Bazley's projection for a perturbed Coulomb problem on the half-line

(a) A particle on the half-line x > 0, with ψ(0) = 0, has H = −d²/dx² + V with V = V₀ + P, V₀ = −6/x and P = x/(8(x + 1)) (ħ²/2m = 1). E₀ is its lowest energy. Bound E₀ from below using only matrix elements of 1/P.
(b) As in (a), with P = x/(8(x + 2)).

Bounds are rounded outwards (lower ones down, upper ones up). Gaps and percentages come from the rounded numbers as printed.

(a) Writing ψ = xf(x) makes f a radial function in 3 dimensions, with ∇²f = f″ + 2f′/x and weight x².

With V₀ alone the levels are eₙ = −9/(n + 1)², so E₀ ≥ −9. As P > 0, Cauchy–Schwarz gives P ≥ Σ|φᵢ⟩(M⁻¹)ᵢⱼ⟨φⱼ| over the first few eigenfunctions, with Mᵢⱼ = (φᵢ, φⱼ/P). This leaves all other levels unmoved. Here 1/P = 8 + 8/x. In units of ‖φ₀‖², the weighted integral of xⁿe^(−kx) is 108(n + 2)!/k^(n + 3).

Start with φ₀ = e^(−3x):
  M₀₀ = ∫(8/x + 8)e^(−6x) = 24 + 8 = 32
The lowest level moves to −9 + 1/32 = −287/32, which is under e₁ = −9/4 and so bounds E₀.

Add φ₁ = (1 − 3x/2)e^(−3x/2), of energy −9/4 and squared norm 8:
  M₀₁ = ∫(8/x − 4 − 12x)e^(−9x/2) = 128/3 − 256/27 − 512/27 = 128/9
  M₁₁ = ∫(8/x − 16 − 6x + 18x²)e^(−3x) = 96 − 128 − 48 + 192 = 112
On this span the operator is diag(e) + M⁻¹diag(‖φ‖²) = [[−153513/17120, −18/535], [−9/2140, −4653/2140]]. Its characteristic equation 68480E² + 762948E + 1335123 = 0 has no root below −8.967, which is under e₂ = −1 and so bounds E₀.

Upper bound. Take f = (1 + x)φ with φ = e^(−11x/3), where the prefactor cancels the denominator of P. Averaging over the normalized φ², ⟨xⁿ⁺¹⟩/⟨xⁿ⟩ = 3(n + 3)/22, so ⟨1/x⟩ = 11/3, ⟨x⟩ = 9/22 and ⟨x²⟩ = 27/121. Then
  norm = ⟨x² + 2x + 1⟩ = 27/121 + 9/11 + 1 = 247/121
  kinetic = ⟨121x²/9 + 176x/9 + 64/9⟩ = 3 + 8 + 64/9 = 163/9
  potential = ⟨x²/8 − 47x/8 − 12 − 6/x⟩ = 27/968 − 423/176 − 12 − 22 = −70423/1936
and E₀ ≤ (163/9 − 70423/1936)/(247/121) < −8.9473.

So −8.9670 ≤ E₀ ≤ −8.9473, a gap of 51% of the shift that P causes (0.0389). Numerically (uncertified) E₀ ≈ −8.96113. On the same scale the lower bounds −9.0000, −8.9688 and −8.9670 miss it by 100%, 20% and 15%, and the upper by 36%.

(b) With V₀ alone the levels are eₙ = −9/(n + 1)², so E₀ ≥ −9. Here 1/P = 8 + 16/x.

Start with φ₀ = e^(−3x):
  M₀₀ = ∫(16/x + 8)e^(−6x) = 48 + 8 = 56
The lowest level moves to −9 + 1/56 = −503/56, which is under e₁ = −9/4 and so bounds E₀.

Add φ₁ = (1 − 3x/2)e^(−3x/2), of energy −9/4 and squared norm 8:
  M₀₁ = ∫(16/x − 16 − 12x)e^(−9x/2) = 256/3 − 1024/27 − 512/27 = 256/9
  M₁₁ = ∫(16/x − 40 + 12x + 18x²)e^(−3x) = 192 − 320 + 96 + 192 = 160
On this span the operator is diag(e) + M⁻¹diag(‖φ‖²) = [[−185283/20632, −72/2579], [−9/2579, −5661/2579]]. Its characteristic equation 20632E² + 230571E + 406701 = 0 has no root below −8.9804, which is under e₂ = −1 and so bounds E₀.

Upper bound. Take f = (2 + x)φ with φ = e^(−17x/5), where the prefactor cancels the denominator of P. Averaging over the normalized φ², ⟨xⁿ⁺¹⟩/⟨xⁿ⟩ = 5(n + 3)/34, so ⟨1/x⟩ = 17/5, ⟨x⟩ = 15/34 and ⟨x²⟩ = 75/289. Then
  norm = ⟨x² + 4x + 4⟩ = 75/289 + 30/17 + 4 = 1741/289
  kinetic = ⟨289x²/25 + 986x/25 + 841/25⟩ = 3 + 87/5 + 841/25 = 1351/25
  potential = ⟨x²/8 − 23x/4 − 24 − 24/x⟩ = 75/2312 − 345/136 − 24 − 408/5 = −624843/5780
and E₀ ≤ (1351/25 − 624843/5780)/(1741/289) < −8.9744.

So −8.9804 ≤ E₀ ≤ −8.9744, a gap of 25% of the shift that P causes (0.0238). Numerically (uncertified) E₀ ≈ −8.97623. On the same scale the lower bounds −9.0000, −8.9822 and −8.9804 miss it by 100%, 25% and 18%, and the upper by 7.7%.